The transverse-field Ising model on a 7-site fragment of the body-centred cubic lattice, at Γ = 1

With Pauli matrices on 7 sites, H = C − Γ Σ Xᵢ and C = Σ J ZᵢZⱼ over 10 bonds:
J = 1 on 1–2, 1–3, 1–4, 2–5, 2–6, 3–5, 3–6, 4–6, 5–7, 6–7
Bound the lowest energy E₀.

Bounds are rounded outwards (lower ones down, upper ones up), and the values g(b) are rounded down before they are summed. Errors come from the printed bounds.

C is least, −10, in 2 configurations, such as {1,5,6} down. So −10 − 7×1 = −17 ≤ E₀ ≤ −10. Give each site half of its bonds' energy, of size at most ½Σ|J|. Xᵢ anticommutes with that, so E₀ ≥ −2×√(1² + 1²) − 4×√(1² + 1.5²) − √(1² + 2²) ≥ −12.276.

No off-diagonal element is positive, so E₀ ≥ min Hψ/ψ over configurations, for any ψ > 0 (Barta). Take ψ = r^(C/2) with r = 0.674. If flipping site i raises C by 2bᵢ, then Hψ/ψ = Σ g(bᵢ) with g(b) = −b/2 − 0.674ᵇ, which is at least −2.207 at b = 4, −1.807 at 3, −1.455 at 2, −1.174 at 1, −1 at 0, −0.984 at −1, −1.202 at −2, −1.767 at −3, −2.846 at −4. The worst configuration at each value of C:
C | configurations | down spins of the worst | Hψ/ψ
−10 | 2 | {1,5,6} | g(4) + 4g(3) + 2g(2) ≥ −12.345
−6 | 4 | {2,3,4} | 3g(3) + 2g(2) + g(1) + g(−2) ≥ −10.707
−4 | 12 | {1,6} | g(4) + g(3) + g(2) + 2g(1) + g(0) + g(−3) ≥ −10.584
−2 | 26 | {1,5} | 2g(3) + 2g(1) + 2g(0) + g(−4) ≥ −10.808
0 | 40 | {2,4} | g(3) + g(2) + g(1) + g(0) + g(−1) + g(−2) + g(−3) ≥ −9.389
2 | 26 | {6} | g(4) + 2g(0) + 2g(−1) + 2g(−3) ≥ −9.709
4 | 12 | {1} | g(3) + g(0) + 2g(−1) + g(−2) + g(−3) + g(−4) ≥ −10.59
6 | 4 | {4} | g(2) + g(−1) + 2g(−2) + 3g(−3) ≥ −10.144
10 | 2 | {} | 2g(−2) + 4g(−3) + g(−4) ≥ −12.318
So Barta's bound is E₀ ≥ −12.345.

The eigenvector certifies −11.31310 ≤ E₀ ≤ −11.31309. It has mean X ≈ 0.39, and weight ≈ 0.76 on the 2 minima of C. Optimized Barta and Rayleigh bounds, with sizes counted after symmetry, and errors from that upper end relative to the 1.31309 that it gains below −10:
  log ψ ∝ C (1 parameter): −12.338 (78%) and −11.134 (14%)
  a weight per bond (4 parameters): −12.262 (72%) and −11.142 (13%)
  + ZᵢZⱼ at distance 2 (9 parameters): −11.499 (14%) and −11.260 (4.0%)
  + all ZᵢZⱼ (10 parameters): −11.447 (10%) and −11.269 (3.4%)
  + any function of each bᵢ (14 parameters): −11.349 (2.7%) and −11.3051 (0.61%)
Minimizing ⟨H⟩ subject only to ⟨O†O⟩ ≥ 0 needs no enumeration. It gives −11.526 (16%; 34 moments) with O spanned by 1 and single Paulis, −11.526 (16%; 57 moments) with bond ZZ too and −11.329 (1.2%; 236 moments, 0.2 s) with all bond strings.

The two simple lower bounds at other fields, each retuned:
Γ | anticommutation ≥ | r | Barta ≥ | E₀ ≤
0.25 | −10.16 | 0.45 | −10.21 | −10.08
3 | −23.35 | 0.852 | −23.37 | −21.94
10 | −70.75 | 0.9514 | −70.75 | −70.25